Which excitation classes a density-matrix bound needs: chloroallene (H₂CCCHCl) with its H1–C1–C3–Cl dihedral at 20°, (6e, 6o)

The model geometry is Cs, with these bond lengths in Å: C1–C2 1.29; C2–C3 1.29; C3–Cl 1.75; C1–H1, C1–H2 1.08; C3–H3 1.07. Angles: C1–C2–C3 180°, Cl–C3–C2 122°, H1–C1–C2 122°, H3–C3–C2 125°. Dihedrals: H1–C1–C3–Cl −90°, H3–C3–C1–H1 90°. From there the two halves turn rigidly about C1–C3, until the dihedral H1–C1–C3–Cl is 20°. H is the Coulomb Hamiltonian of 6 electrons in the 6 natural orbitals of a singlet CASSCF/6-31G solution, with 16 inner orbitals kept full. This finite model is defined by its integrals in double precision, and its lower bounds say nothing about the continuum.

Orbitals (main atomic weights):
1: σ(C1–C2); C1 2p 39%, C2 2p 25%, C2 2s 24%
2: π(C–C); C2 2p 49%, C1 2p 28%
3: mixed; C2 2p 40%, C3 2p 31%
4: nonbonding; C2 2p 48%, C3 2p 24%
5: π*(C–C); C2 2p 49%, C1 2p 29%
6: σ*(C1–C2); C2 2s 37%, C1 2p 25%, C1 2s 23%

The determinant Φ with occupations |222000⟩ lies at −574.6116 hartree. E is H's lowest singlet eigenvalue, in millihartree (mEh) from there, and −E will be called the correlation energy. If operators are sorted by whether each index is filled or empty in Φ, which classes tighten the lower bound?

Energy bounds are rounded outwards (lower ones down, upper ones up). The gaps and percentages that follow come from the printed numbers.

⟨H⟩ is linear in the one- and two-electron density matrices (the moments), so its minimum under conditions that every state obeys is a lower bound, here certified in interval arithmetic. The minimizing moments are called the optimum. With annihilators a, occupations n = a†a and their total N, ⟨B†B⟩ ≥ 0 for any linear combination B of monomials aa (D), a†a† (Q) or a†a (G). For aaa (T1) or a†aa (T2), the three-electron terms cancel in ⟨B†B + BB†⟩ ≥ 0. The moments are spin-invariant, and obey the sum rules ⟨X(N − 6)⟩ = ⟨XS_z⟩ = 0 for X = 1 or a†a.

Full CI (175 singlet functions) gives a state Ψ with the leading weights |222000⟩ 0.852, |220200⟩ 0.073, |211110⟩ 0.040, |202020⟩ 0.0089, |202200⟩ 0.0047, |112011⟩ 0.0041 and occupations 1.982, 1.920, 1.793, 0.209, 0.078, 0.017. Ψ proves E ≤ −98.0604 and is numerically exact, so a lower bound's gap to that is its own slack. DQG gives E ≥ −106.09 in 0.09 s, a gap of 8.0296 mEh, or 8.2% of the correlation energy.

Write o for an annihilator on the filled orbitals 1, 2 and 3, and v for one on the empty 4, 5 and 6. The column Φ has ⟨B†B⟩, or ⟨B†B + BB†⟩, in Φ for a monomial B on distinct spin orbitals. Moments are uncertified. Barring one class of monomials from the B of DQG gives:
class | monomials | Φ | E ≥ without it | factor on the gap
oo (D) | C(6,2) = 15 | 1 | −109.05 | ×1.37
ov (D) | 6×6 = 36 | 0 | −107.00 | ×1.11
vv (D) | C(6,2) = 15 | 0 | −109.18 | ×1.38
o†o† (Q) | C(6,2) = 15 | 0 | −109.68 | ×1.45
o†v† (Q) | 6×6 = 36 | 0 | −106.66 | ×1.07
v†v† (Q) | C(6,2) = 15 | 1 | −109.56 | ×1.43
o†o (G) | 6×6 = 36 | 0 | −134.0 | ×4.48
o†v (G) | 6×6 = 36 | 0 | −238.9 | ×17.5
v†o (G) | 6×6 = 36 | 1 | −238.8 | ×17.5
v†v (G) | 6×6 = 36 | 0 | −134.9 | ×4.59

Without vv, the optimum violates D, for example on orbitals 3 [mixed], 4 [nonbonding] and 6 [σ*(C1–C2)]. Take B₁ = a₃↓a₃↑, B₂ = a₄↓a₄↑ and B₃ = a₆↓a₆↑.
rounded mean of | Ψ | optimum
B₁†B₁ = n₃↑n₃↓ | 0.874 | 0.873
B₂†B₂ = n₄↑n₄↓ | 0.082 | 0.089
B₃†B₃ = n₆↑n₆↓ | 0.003 | 0.005
B₁†B₂ = a†₃↑a†₃↓a₄↓a₄↑ | −0.256 | −0.270
B₁†B₃ = a†₃↑a†₃↓a₆↓a₆↑ | −0.008 | −0.038
B₂†B₃ = a†₄↑a†₄↓a₆↓a₆↑ | 0.004 | −0.011
For B = B₁ + 3B₂ + 3B₃, the last column gives ⟨B†B⟩ = 0.873 + 9×0.089 + 9×0.005 − 6×0.270 − 6×0.038 − 18×0.011 = −0.327, against 0.127 in Ψ.

Without o†o†, the optimum violates Q, for example on orbitals 1 [σ(C1–C2)], 3 [mixed] and 4 [nonbonding]. Take B₁ = a†₄↑a†₄↓, B₂ = a†₃↑a†₃↓ and B₃ = a†₁↑a†₁↓.
rounded mean of | Ψ | optimum
B₁†B₁ = (1−n₄↑)(1−n₄↓) = 1 − n₄↑ − n₄↓ + n₄↑n₄↓ | 0.873 | 0.864
B₂†B₂ = (1−n₃↑)(1−n₃↓) = 1 − n₃↑ − n₃↓ + n₃↑n₃↓ | 0.080 | 0.085
B₃†B₃ = (1−n₁↑)(1−n₁↓) = 1 − n₁↑ − n₁↓ + n₁↑n₁↓ | 0.003 | 0.004
B₁†B₂ = a₄↓a₄↑a†₃↑a†₃↓ = a†₃↑a†₃↓a₄↓a₄↑ | −0.256 | −0.274
B₁†B₃ = a₄↓a₄↑a†₁↑a†₁↓ = a†₁↑a†₁↓a₄↓a₄↑ | −0.014 | −0.068
B₂†B₃ = a₃↓a₃↑a†₁↑a†₁↓ = a†₁↑a†₁↓a₃↓a₃↑ | 0.005 | −0.008
For B = B₁ + 2B₂ + 2B₃, the last column gives ⟨B†B⟩ = 0.864 + 4×0.085 + 4×0.004 − 4×0.274 − 4×0.068 − 8×0.008 = −0.212, against 0.165 in Ψ.

Without o†v, the optimum violates G, for example on orbitals 1 [σ(C1–C2)], 3 [mixed], 4 [nonbonding] and 6 [σ*(C1–C2)]. Take B₁ = a†₄↑a₃↑, B₂ = a†₃↓a₄↓ and B₃ = a†₁↑a₆↑.
rounded mean of | Ψ | optimum
B₁†B₁ = n₃↑(1−n₄↑) = n₃↑ − n₃↑n₄↑ | 0.878 | 0.883
B₂†B₂ = (1−n₃↓)n₄↓ = n₄↓ − n₃↓n₄↓ | 0.086 | 0.096
B₃†B₃ = (1−n₁↑)n₆↑ = n₆↑ − n₁↑n₆↑ | 0.007 | 0.054
B₁†B₂ = a†₃↑a₄↑a†₃↓a₄↓ = a†₃↑a†₃↓a₄↓a₄↑ | −0.256 | −0.299
B₁†B₃ = a†₃↑a₄↑a†₁↑a₆↑ = −a†₁↑a†₃↑a₆↑a₄↑ | −0.002 | −0.213
B₂†B₃ = a†₄↓a₃↓a†₁↑a₆↑ = −a†₁↑a†₄↓a₆↑a₃↓ | 0.001 | −0.010
For B = B₁ + 2B₂ + 2B₃, the last column gives ⟨B†B⟩ = 0.883 + 4×0.096 + 4×0.054 − 4×0.299 − 4×0.213 − 8×0.010 = −0.645, against 0.226 in Ψ.

Now add one three-index class to DQG. An eigenvalue is the least value of a condition's mean square over B with coefficients of norm 1, here at the DQG optimum (– if above −10⁻⁵).
class | monomials | Φ | eigenvalue | E ≥ | gap closed
ooo (T1) | C(6,3) = 20 | 1 | – | −106.09 | 0%
oov (T1) | C(6,2)×6 = 90 | 0 | −0.0042 | −103.13 | 37%
ovv (T1) | 6×C(6,2) = 90 | 0 | −0.0047 | −103.74 | 29%
vvv (T1) | C(6,3) = 20 | 1 | – | −106.09 | 0%
o†oo (T2) | 6×C(6,2) = 90 | 0 | −0.00045 | −106.08 | 0.1%
o†ov (T2) | 6×6×6 = 216 | 0 | −0.0055 | −104.27 | 23%
o†vv (T2) | 6×C(6,2) = 90 | 1 | – | −106.09 | 0%
v†oo (T2) | 6×C(6,2) = 90 | 1 | – | −106.09 | 0%
v†ov (T2) | 6×6×6 = 216 | 0 | −0.0063 | −103.66 | 30%
v†vv (T2) | 6×C(6,2) = 90 | 0 | −0.0011 | −106.02 | 0.9%

Within oov, the DQG optimum violates T1, for example on orbitals 1 [σ(C1–C2)], 3 [mixed], 4 [nonbonding] and 6 [σ*(C1–C2)]. Take B₁ = a₄↑a₁↓a₁↑ and B₂ = a₆↑a₃↓a₁↑ (braces are anticommutators).
rounded mean of | Ψ | DQG
{B₁†, B₁} = n₁↑n₁↓n₄↑ + (1−n₁↑)(1−n₁↓)(1−n₄↑) = 1 − n₁↑ − n₁↓ − n₄↑ + n₁↑n₁↓ + n₁↑n₄↑ + n₁↓n₄↑ | 0.1033 | 0.1132
{B₂†, B₂} = n₁↑n₃↓n₆↑ + (1−n₁↑)(1−n₃↓)(1−n₆↑) | 0.0026 | 0.0003
{B₁†, B₂} = [n₁↑ + (1−n₁↑)]a†₁↓a†₄↑a₆↑a₃↓ = a†₁↓a†₄↑a₆↑a₃↓ | −0.0122 | −0.0155
In the last column the cross term's size exceeds the Cauchy–Schwarz limit √(0.1132×0.0003) = 0.0058. For B = B₁ + 5B₂, ⟨B†B + BB†⟩ = 0.1132 + 25×0.0003 − 10×0.0155 = −0.0343, against 0.0463 in Ψ. Alone, this 2×2 block gives E ≥ −106.03, closing 0.7% of the gap.

Two classes in the same B also bring their cross terms. The best six of the 21 pairs within T1 or T2:
pair | their separate shares | E ≥ | gap closed
o†oo with v†ov | 0.1% and 30% | −101.09 | 62%
o†ov with v†vv | 23% and 0.9% | −101.13 | 62%
oov with ovv | 37% and 29% | −101.37 | 59%
oov with vvv | 37% and 0% | −101.94 | 52%
ooo with ovv | 0% and 29% | −102.09 | 50%
o†vv with v†ov | 0% and 30% | −102.23 | 48%

Across o†oo and v†ov, the DQG optimum violates T2, for example on orbitals 1 [σ(C1–C2)], 2 [π(C–C)], 5 [π*(C–C)] and 6 [σ*(C1–C2)]. Take B₁ = a†₂↓a₁↓a₁↑ and B₂ = a†₅↑a₆↑a₁↑.
rounded mean of | Ψ | DQG
{B₁†, B₁} = n₁↑n₁↓(1−n₂↓) + (1−n₁↑)(1−n₁↓)n₂↓ = n₂↓ + n₁↑n₁↓ − n₁↑n₂↓ − n₁↓n₂↓ | 0.0400 | 0.0389
{B₂†, B₂} = n₁↑(1−n₅↑)n₆↑ + (1−n₁↑)n₅↑(1−n₆↑) | 0.0024 | 0.0008
{B₁†, B₂} = [n₁↑ + (1−n₁↑)]a†₁↓a†₅↑a₆↑a₂↓ = a†₁↓a†₅↑a₆↑a₂↓ | −0.0069 | −0.0090
In the last column the cross term's size exceeds the Cauchy–Schwarz limit √(0.0389×0.0008) = 0.0056. For B = B₁ + 3B₂, ⟨B†B + BB†⟩ = 0.0389 + 9×0.0008 − 6×0.0090 = −0.0079, against 0.0202 in Ψ. Alone, this 2×2 block gives E ≥ −105.97, closing 1.5% of the gap.

Across o†ov and v†vv, the DQG optimum violates T2, for example on orbitals 2 [π(C–C)], 3 [mixed], 5 [π*(C–C)] and 6 [σ*(C1–C2)]. Take B₁ = a†₂↓a₅↑a₂↑, B₂ = a†₃↓a₅↑a₃↑ and B₃ = a†₆↓a₆↑a₅↑.
rounded mean of | Ψ | DQG
{B₁†, B₁} = n₂↑(1−n₂↓)n₅↑ + (1−n₂↑)n₂↓(1−n₅↑) = n₂↓ − n₂↑n₂↓ + n₂↑n₅↑ − n₂↓n₅↑ | 0.0252 | 0.0289
{B₂†, B₂} = n₃↑(1−n₃↓)n₅↑ + (1−n₃↑)n₃↓(1−n₅↑) | 0.0183 | 0.0160
{B₃†, B₃} = n₅↑n₆↑(1−n₆↓) + (1−n₅↑)(1−n₆↑)n₆↓ | 0.0035 | 0.0012
{B₁†, B₂} = [n₅↑ + (1−n₅↑)]a†₂↑a†₃↓a₃↑a₂↓ = a†₂↑a†₃↓a₃↑a₂↓ | −0.0197 | −0.0213
{B₁†, B₃} = −[n₅↑ + (1−n₅↑)]a†₂↑a†₆↓a₆↑a₂↓ = −a†₂↑a†₆↓a₆↑a₂↓ | −0.0009 | −0.0020
{B₂†, B₃} = −[n₅↑ + (1−n₅↑)]a†₃↑a†₆↓a₆↑a₃↓ = −a†₃↑a†₆↓a₆↑a₃↓ | −0.0002 | −0.0016
For B = B₁ + B₂ + B₃, the last column gives ⟨B†B + BB†⟩ = 0.0289 + 0.0160 + 0.0012 − 2×0.0213 − 2×0.0020 − 2×0.0016 = −0.0037, against 0.0054 in Ψ. Alone, this 3×3 block gives E ≥ −105.99, closing 1.2% of the gap.

From the best pair, classes are added according to the eigenvalue that they expose at the last optimum.
added | eigenvalue | spin-adapted operators | E ≥ | gap over −E | DQG gap closed | seconds
o†oo, v†ov | −0.0079 | 117 | −101.09 | 3.1% | 62% | 0.2
o†vv | −0.0035 | 153 | −100.13 | 2.1% | 74% | 0.2
o†ov | −0.0032 | 234 | −99.159 | 1.1% | 86% | 0.5
v†vv | −0.00061 | 270 | −98.770 | 0.72% | 91% | 0.7
v†oo | −0.00031 | 306 | −98.2295 | 0.17% | 98% | 1
ooo, oov, ovv, vvv | not calculated | 396 | −98.2274 | 0.17% | 98% | 1.4

With 30% of the operators, o†oo and v†ov bring 64% of what all of T1 and T2 bring.